A moment hierarchy for spins 1/2 on a cage of 24 corner-sharing triangles

All 36 sites have spin s = 1/2. H = Σ J Sᵢ·Sⱼ over 72 bonds:
J = 1 on the path 1–2–…–36, 1–3, 1–10, 1–36, 2–33, 2–34, 3–5, 4–7, 4–8, 5–30, 6–16, 6–30, 7–16, 8–13, 9–11, 9–13, 10–36, 11–23, 12–14, 12–23, 14–20, 15–17, 15–20, 17–19, 18–28, 18–29, 19–21, 21–26, 22–24, 22–26, 24–35, 25–27, 25–35, 27–32, 28–32, 29–31, 31–33, 34–36
It has 6.9×10¹⁰ states and 48 site symmetries. Enclose its ground-state energy E₀.

Bounds are rounded outwards (lower ones down, upper ones up). Gaps and percentages come from the printed bounds.

Luttinger–Tisza. The matrix J has det(x − J) = x³(x + 2)¹³(x − 2)³(x − 4)(x² − 2x − 2)²(x² − 2)³(x² − 4x + 2)³. Its lowest eigenvalue is −2 (13-fold), so J + μ ⪰ 0 for μ = 2. Then H + ½Σ μSᵢ² is a sum of squares, and E₀ ≥ −½Σ μ s(s+1) = −½(36×2×0.75) ≥ −27.000. With s² instead, unentangled states have ⟨H⟩ ≥ −9.000.

Or split H into solvable pieces and their symmetry images, and add up the minima. S(A) sums the spins on the sites A:
  0.5 S(1,2,3)² ≥ 0.5×(1/2)×(3/2) = 0.375 [24 images]
Subtract the squares' s(s+1) terms, 36×0.75 = 27. So E₀ ≥ 24×0.375 − 27 = −18. Luttinger–Tisza's optimum would make 0.5 S(1,2,3)² ≈ 0.00, below its minimum.

Singlets on 1–2, 3–4, 5–30, 6–7, 8–9, 10–36, 11–23, 12–13, 14–20, 15–16, 17–19, 18–28, 21–22, 24–35, 25–26, 27–32, 29–31, 33–34 give E₀ ≤ −18×0.75 = −13.5.

Matrix-product states of spin 0 keeping 10, 30, 100 and 300 multiplets (57 s) certify E₀ ≤ −15.554, −15.723, −15.873 and −15.925. From below, minimize ⟨H⟩ over moments that obey ⟨O†O⟩ ≥ 0 for O in a growing span of operators, and two commutator conditions that any ground state meets. Quadratics are Sᵢ·Sⱼ, Sᵢ×Sⱼ and the symmetric traceless tensors SᵢᵃSⱼᵇ. Gaps are relative to the best trial energy, −15.925:
  the identity and the 36 spins, which is Luttinger–Tisza with the best μ (22 moments, <0.1 s): E₀ ≥ −27.000, gap 70%
  + quadratics on the 72 bonds (207 moments, 0.3 s): E₀ ≥ −18.001, gap 13%
  + quadratics on 204 pairs within distance 2 (1183 moments, 4 s): E₀ ≥ −17.631, gap 11%
  + ⟨[H, Sᵢ·Sⱼ×Sₖ]⟩ = 0 on connected sites (1183 moments, 4 s): no gain at this precision
  + ⟨[O†, [H, O]]⟩ ≥ 0 on bonds (1183 moments, 4 s): E₀ ≥ −17.438, gap 9.5%
  + Sᵢ(Sⱼ·Sₖ) and Sᵢ·Sⱼ×Sₖ on connected sites (5115 moments, 67 s): E₀ ≥ −16.589, gap 4.2%
So −0.4609 ≤ E₀/36 ≤ −0.4423. Entanglement gains at least −9 + 15.925 = 6.925, and the enclosure's width, 0.664, is 9.6% of that.

The quadratics gain 9.369 in reaching −17.631. That bound falls to −17.770 (1% of the gain lost) without Sᵢ·Sⱼ, falls to −17.926 (3% of the gain lost) without Sᵢ×Sⱼ and falls to −17.673 (under 1% of the gain lost) without the tensors.

Uncertified mean ⟨Sᵢ·Sⱼ⟩ in the last relaxation (trial state in brackets), for 312 of the 630 pairs:
  distance 1: −0.244 (−0.242) on 24 pairs like 1–2, −0.224 (−0.211) on 48 pairs like 1–3
  distance 2: 0.011 (0.006) on 24 pairs like 1–4, 0.050 (0.043) on 24 pairs like 1–5, 0.061 (0.065) on 48 pairs like 1–33, 0.028 (0.011) on 12 pairs like 1–34, 0.020 (0.003) on 24 pairs like 3–8
  distance 3: −0.062 (−0.023) on 48 pairs like 1–6
  distance 4: 0.054 (0.014) on 48 pairs like 1–14
  distance 5: −0.074 (−0.029) on 12 pairs like 1–15
The pieces' gap of 13% arises as the trial state's unrounded correlations give 0.5 S(1,2,3)² ≈ 0.46 against 0.375.

With ⟨H⟩ at most the trial energy, quadratics and commutators certify that in any ground state ⟨Sᵢ·Sⱼ⟩, averaged over the 48 pairs like 1–3, is in [−0.315, −0.12], out of [−0.75, 0.25]. Likewise S(S+1) ≤ 36.1, so the total spin is at most 5.